Squares of differential operators for a quartic dispersion

(a) On the line, with p = −i d/dx, let H = p⁴ + px²p + 4p² + 2x⁴. Enclose E₀, the infimum of ⟨H⟩.
(b) As in (a), with H = p⁴ + px²p + 4p² + 3x⁴.
(c) As in (a), with H = p⁴ + px²p + 4p² + 4x⁴.

Bounds are rounded outwards (lower ones down, upper ones up). Gaps and percentages come from the rounded numbers as printed.

(a) H is real, so take ψ real. Products are reduced by parts: ∫fψψ′ = −½∫f′ψ², ∫fψ′ψ″ = −½∫f′ψ′² and ∫fψψ″ = ∫(½f″ψ² − fψ′²).

The squares
  ‖ψ″ − (1/2)x²ψ + (3/4)ψ‖² = ⟨p⁴ + px²p − (3/2)p² + (1/4)x⁴ − (3/4)x² − 7/16⟩
  (7/4)‖x²ψ − (9/14)ψ‖² = ⟨(7/4)x⁴ − (9/4)x² + 81/112⟩
  (11/2)‖ψ′ + (8/11)xψ‖² = ⟨(11/2)p² + (32/11)x² − 4⟩
  (1/11)‖xψ‖² = ⟨(1/11)x²⟩
add up to ⟨H − 26/7⟩, so E₀ ≥ 26/7 > 3.714.

Mixing xψ′ into the squares does better:
  ‖ψ″ + (141/100)x²ψ + (39/20)xψ′ + (69/100)ψ‖² = ⟨p⁴ + (393/400)px²p − (333/100)p² + (19881/10000)x⁴ − (63027/10000)x² + 9753/5000⟩
  (119/10000)‖x²ψ + (15/17)xψ′ − (129/119)ψ‖² = ⟨(63/6800)px²p + (119/10000)x⁴ − (573/10000)x² + 15093/595000⟩
  (7/850)‖xψ′ + (5/7)ψ‖² = ⟨(7/850)px²p − 1/595⟩
  (733/100)‖ψ′ + (682/733)xψ‖² = ⟨(733/100)p² + (116281/18325)x² − 341/50⟩
  (266/18325)‖xψ‖² = ⟨(266/18325)x²⟩
These add up to ⟨H − 848/175⟩, so E₀ ≥ 848/175 > 4.845.

The state e^(−x²/2) has ⟨p⁴⟩ = 3/4, ⟨px²p⟩ = 3/4, ⟨p²⟩ = 1/2 and ⟨x⁴⟩ = 3/4, so E₀ ≤ 3/4 + 3/4 + 2 + 3/2 = 5.

So 4.845 ≤ E₀ ≤ 5.000, a gap of 3.5% of the height above the least value of H's Weyl symbol (4.43). Numerically (uncertified) E₀ ≈ 4.9300. On the same scale the lower bounds 3.714 and 4.845 miss it by 27% and 1.9%, and the upper by 1.6%.

(b) The squares
  ‖ψ″ − (1/2)x²ψ + (4/5)ψ‖² = ⟨p⁴ + px²p − (8/5)p² + (1/4)x⁴ − (4/5)x² − 9/25⟩
  (11/4)‖x²ψ − (32/55)ψ‖² = ⟨(11/4)x⁴ − (16/5)x² + 256/275⟩
  (28/5)‖ψ′ + (23/28)xψ‖² = ⟨(28/5)p² + (529/140)x² − 23/5⟩
  (31/140)‖xψ‖² = ⟨(31/140)x²⟩
add up to ⟨H − 1108/275⟩, so E₀ ≥ 1108/275 > 4.029.

Mixing xψ′ into the squares does better:
  ‖ψ″ + (43/25)x²ψ + (52/25)xψ′ + (19/25)ψ‖² = ⟨p⁴ + (554/625)px²p − (18/5)p² + (1849/625)x⁴ − (5074/625)x² + 1523/625⟩
  (26/625)‖x²ψ + (3/2)xψ′ − (17/26)ψ‖² = ⟨(117/1250)px²p + (26/625)x⁴ − (151/625)x² + 476/8125⟩
  (1/50)‖xψ′ + ψ‖² = ⟨(1/50)px²p⟩
  (38/5)‖ψ′ + (199/190)xψ‖² = ⟨(38/5)p² + (39601/4750)x² − 199/25⟩
  (109/4750)‖xψ‖² = ⟨(109/4750)x²⟩
These add up to ⟨H − 1776/325⟩, so E₀ ≥ 1776/325 > 5.464.

The state e^(−x²/2) has ⟨p⁴⟩ = 3/4, ⟨px²p⟩ = 3/4, ⟨p²⟩ = 1/2 and ⟨x⁴⟩ = 3/4, so E₀ ≤ 3/4 + 3/4 + 2 + 9/4 = 23/4 = 5.75.

The state (1 + x²/4)e^(−3x²/4) has ⟨p⁴⟩ = 273/304, ⟨px²p⟩ = 179/228, ⟨p²⟩ = 127/228 and ⟨x⁴⟩ = 299/513, so E₀ ≤ 273/304 + 179/228 + 127/57 + 299/171 = 815/144 < 5.660.

So 5.464 ≤ E₀ ≤ 5.660, a gap of 3.8% of the height above the least value of H's Weyl symbol (5.13). Numerically (uncertified) E₀ ≈ 5.6288. On the same scale the lower bounds 4.029 and 5.464 miss it by 31% and 3.2%, and the upper bounds 5.750 and 5.660 by 2.4% and 0.61%.

(c) The squares
  ‖ψ″ − (1/2)x²ψ + ψ‖² = ⟨p⁴ + px²p − 2p² + (1/4)x⁴ − x²⟩
  (15/4)‖x²ψ − (2/3)ψ‖² = ⟨(15/4)x⁴ − 5x² + 5/3⟩
  6‖ψ′ + xψ‖² = ⟨6p² + 6x² − 6⟩
add up to ⟨H − 13/3⟩, so E₀ ≥ 13/3 > 4.333.

Mixing xψ′ into the squares does better:
  ‖ψ″ + 2x²ψ + (11/5)xψ′ + (4/5)ψ‖² = ⟨p⁴ + (21/25)px²p − (19/5)p² + 4x⁴ − 10x² + 72/25⟩
  (4/25)‖xψ′ + (1/4)ψ‖² = ⟨(4/25)px²p − 3/100⟩
  (39/5)‖ψ′ + (44/39)xψ‖² = ⟨(39/5)p² + (1936/195)x² − 44/5⟩
  (14/195)‖xψ‖² = ⟨(14/195)x²⟩
These add up to ⟨H − 119/20⟩, so E₀ ≥ 119/20 = 5.95.

The state e^(−5x²/8) has ⟨p⁴⟩ = 75/64, ⟨px²p⟩ = 3/4, ⟨p²⟩ = 5/8 and ⟨x⁴⟩ = 12/25, so E₀ ≤ 75/64 + 3/4 + 5/2 + 48/25 = 10147/1600 < 6.342.

The state (1 + x²/3)e^(−5x²/6) has ⟨p⁴⟩ = 1475/1476, ⟨px²p⟩ = 131/164, ⟨p²⟩ = 145/246 and ⟨x⁴⟩ = 423/820, so E₀ ≤ 1475/1476 + 131/164 + 290/123 + 423/205 = 22949/3690 < 6.220.

So 5.950 ≤ E₀ ≤ 6.220, a gap of 4.7% of the height above the least value of H's Weyl symbol (5.70). Numerically (uncertified) E₀ ≈ 6.2003. On the same scale the lower bounds 4.333 and 5.950 miss it by 33% and 4.4%, and the upper bounds 6.342 and 6.220 by 2.5% and 0.35%.